Bounds on Li₂H₂⁶⁺ (line with spacings R, 3R/2 and R, R = 1.25 bohr) carried over from other molecules

Two electrons move in the continuum around fixed nuclei: Li(1), H(1), Li(2) and H(2) lie on a line in that order, with spacings R, 3R/2 and R, where R = 1.25. In atomic units Ĥ = h₁ + h₂ + 1/r₁₂, with h = −∇²/2 − 3/r_Li(1) − 1/r_H(1) − 3/r_Li(2) − 1/r_H(2). Energies omit the nuclear repulsion, 2·3/1.25 + 3/1.875 + 1/3.125 + 9/3.125 + 3/4.375 ≈ 10.286. The point group is C∞v, of whose rotations about the z axis only multiples of 45° are used to sort the states. How well do certified results for other charges and sizes bound the energy E of its lowest singlet and triplet, with no new integral?

Bounds are rounded outwards (lower ones down, upper ones up), with L/κ and its weighted sum rounded down and the cost of missing charge up. Percentages come from the printed numbers.

Let another molecule have the certified lower bound L, and fit on some of these centres when enlarged κ times. Scaling gives κT − ΣZ/r + 1/r₁₂ ≥ L/κ with its charges Z, where T is the kinetic energy. From a library of solved molecules of comparable charge and size, a linear program picks some, with weights w that use no more repulsion than Ĥ has (Σw ≤ 1), and leave a share t = 1 − Σwκ ≥ 0 of T. If charges totalling z are missing once w is rounded down, they and tT are bounded like a hydrogenic atom, which costs z²/t for singlets and 5z²/(8t) for triplets. Then E is at least Σ wL/κ less that cost. Each row names a molecule, its charges and the centres that it is put on, and κ is the first two centres' distance here over that in the molecule (rounded up if irrational). The linear program is run with molecules of up to two, three and then four centres, and a run is left out if it closes under a tenth of the remaining gap to the direct upper bound below.

singlets of diatomics | L | κ | Z at Li(1) | Z at H(1) | Z at Li(2) | Z at H(2) | L/κ | w
Li₂⁴⁺ (3, 3) on Li(1), H(1) | −11.539 | 1.25/2 = 0.625 | 3 | 3 | 0 | 0 | −18.463 | 1/3
Be₂⁶⁺ (4, 4) on Li(1), Li(2) | −18.805 | 3.125/2.5 = 1.25 | 4 | 0 | 4 | 0 | −15.044 | 0.5
C₂¹⁰⁺ (6, 6) on Li(2), H(2) | −44.857 | 1.25/1.25 = 1 | 0 | 0 | 6 | 6 | −44.857 | 1/6
weighted sum |  | 1 | 3 | 1 | 3 | 1 | −21.1525 | 1

No charge is missing, so E ≥ −21.1525.

singlets of up to four centres | L | κ | Z at Li(1) | Z at H(1) | Z at Li(2) | Z at H(2) | L/κ | w
Li₃He⁹⁺ (3, 3, 2, 3) on H(2), Li(2), H(1), Li(1) | −19.216 | 1.25/1 = 1.25 | 3 | 2 | 3 | 3 | −15.373 | 2/11
Li₃He⁹⁺ (3, 3, 3, 2) on Li(1), H(1), Li(2), H(2) | −19.904 | 1.25/1 = 1.25 | 3 | 3 | 3 | 2 | −15.924 | 1/11
BeLi⁵⁺ (4, 3) on Li(2), H(2) | −16.063 | 1.25/2.5 = 0.5 | 0 | 0 | 4 | 3 | −32.126 | 1/11
Be₂⁶⁺ (4, 4) on Li(1), H(1) | −18.805 | 1.25/2.5 = 0.5 | 4 | 4 | 0 | 0 | −37.610 | 1/11
Be₂⁶⁺ (4, 4) on Li(1), Li(2) | −18.805 | 3.125/2.5 = 1.25 | 4 | 0 | 4 | 0 | −15.044 | 5/11
weighted sum |  | 1 | 3 | 1 | 3 | 1 | −17.4206 | 10/11

No charge is missing, so E ≥ −17.4206. From above, the library's best singlet trial function for this shape, that of He₂H₂⁴⁺ (2, 1, 2, 1) on Li(1), H(1), Li(2), H(2), with κ = 5/6, has T ≤ 3.887, 1/r₁₂ ≤ 0.286 and Σ1/r ≥ 2.162 at Li(1), 1.230 at H(1), 2.272 at Li(2) and 0.904 at H(2), so E ≤ 3.887/(5/6)² + (0.286 − 3·2.162 − 1.230 − 3·2.272 − 0.904)/(5/6) ≤ −12.582.

triplets of diatomics | L | κ | Z at Li(1) | Z at H(1) | Z at Li(2) | Z at H(2) | L/κ | w
LiHe³⁺ (3, 2) on Li(1), H(1) | −8.111 | 1.25/2.5 = 0.5 | 3 | 2 | 0 | 0 | −16.222 | 0.02
Li₂⁴⁺ (3, 3) on Li(2), H(2) | −11.508 | 1.25/2 = 0.625 | 0 | 0 | 3 | 3 | −18.413 | 0.333
BeLi⁵⁺ (4, 3) on Li(1), H(1) | −15.518 | 1.25/2 = 0.625 | 4 | 3 | 0 | 0 | −24.829 | 0.13
Be₂⁶⁺ (4, 4) on H(1), Li(2) | −18.805 | 1.875/2.5 = 0.75 | 0 | 4 | 4 | 0 | −25.074 | 0.032
BBe⁷⁺ (5, 4) on Li(1), H(1) | −25.865 | 1.25/1.5 = 5/6 | 5 | 4 | 0 | 0 | −31.038 | 0.109
B₂⁸⁺ (5, 5) on Li(1), Li(2) | −29.508 | 3.125/2 = 1.5625 | 5 | 0 | 5 | 0 | −18.886 | 0.373
weighted sum |  | 47857/48000 | 2.99 | 0.994 | 2.992 | 0.999 | −20.9138 | 0.997

With z = 0.01 + 0.006 + 0.008 + 0.001 and t = 143/48000, E ≥ −20.9138 − 0.1312 = −21.0450.

triplets of up to four centres | L | κ | Z at Li(1) | Z at H(1) | Z at Li(2) | Z at H(2) | L/κ | w
Li₃He⁹⁺ (3, 3, 2, 3) on H(2), Li(2), H(1), Li(1) | −18.867 | 1.25/1 = 1.25 | 3 | 2 | 3 | 3 | −15.094 | 0.184
Li₃He⁹⁺ (3, 3, 3, 2) on Li(1), H(1), Li(2), H(2) | −19.726 | 1.25/1 = 1.25 | 3 | 3 | 3 | 2 | −15.781 | 0.146
BeHe⁴⁺ (4, 2) on Li(1), H(1) | −11.689 | 1.25/3 = 5/12 | 4 | 2 | 0 | 0 | −28.054 | 0.094
Be₂⁶⁺ (4, 4) on Li(1), Li(2) | −18.805 | 3.125/2.5 = 1.25 | 4 | 0 | 4 | 0 | −15.044 | 0.406
BHe⁵⁺ (5, 2) on Li(2), H(2) | −17.010 | 1.25/2.5 = 0.5 | 0 | 0 | 5 | 2 | −34.020 | 0.075
weighted sum |  | 299/300 | 2.99 | 0.994 | 2.989 | 0.994 | −16.3778 | 0.905

With z = 0.01 + 0.006 + 0.011 + 0.006 and t = 1/300, E ≥ −16.3778 − 0.2042 = −16.5820. From above, the library's best triplet trial function for this shape, that of He₂H₂⁴⁺ (2, 1, 2, 1) on Li(1), H(1), Li(2), H(2), with κ = 5/6, has T ≤ 3.920, 1/r₁₂ ≤ 0.282 and Σ1/r ≥ 2.176 at Li(1), 1.223 at H(1), 2.274 at Li(2) and 0.905 at H(2), so E ≤ 3.920/(5/6)² + (0.282 − 3·2.176 − 1.223 − 3·2.274 − 0.905)/(5/6) ≤ −12.590.

Solving this system directly shows the losses. In brackets is each bound's distance from the direct upper bound, relative to the ionization energy (the ion's ground energy, from a separate trial function, less this level's upper bound: −6.797 + 12.992 = 6.195 for ¹Σ⁺, −6.797 + 12.992 = 6.195 for ³Σ⁺):

spin | direct enclosure | direct, without electron repulsion | carried lower bounds | carried upper bound
singlet | [−12.9923873, −12.9923258] | −13.598 (9.8%) | −21.1525 (132%), −17.4206 (71%) | −12.582 (6.6%)
triplet | [−12.9920211, −12.9920044] | −13.325 (5.4%) | −21.0450 (130%), −16.5820 (58%) | −12.590 (6.5%)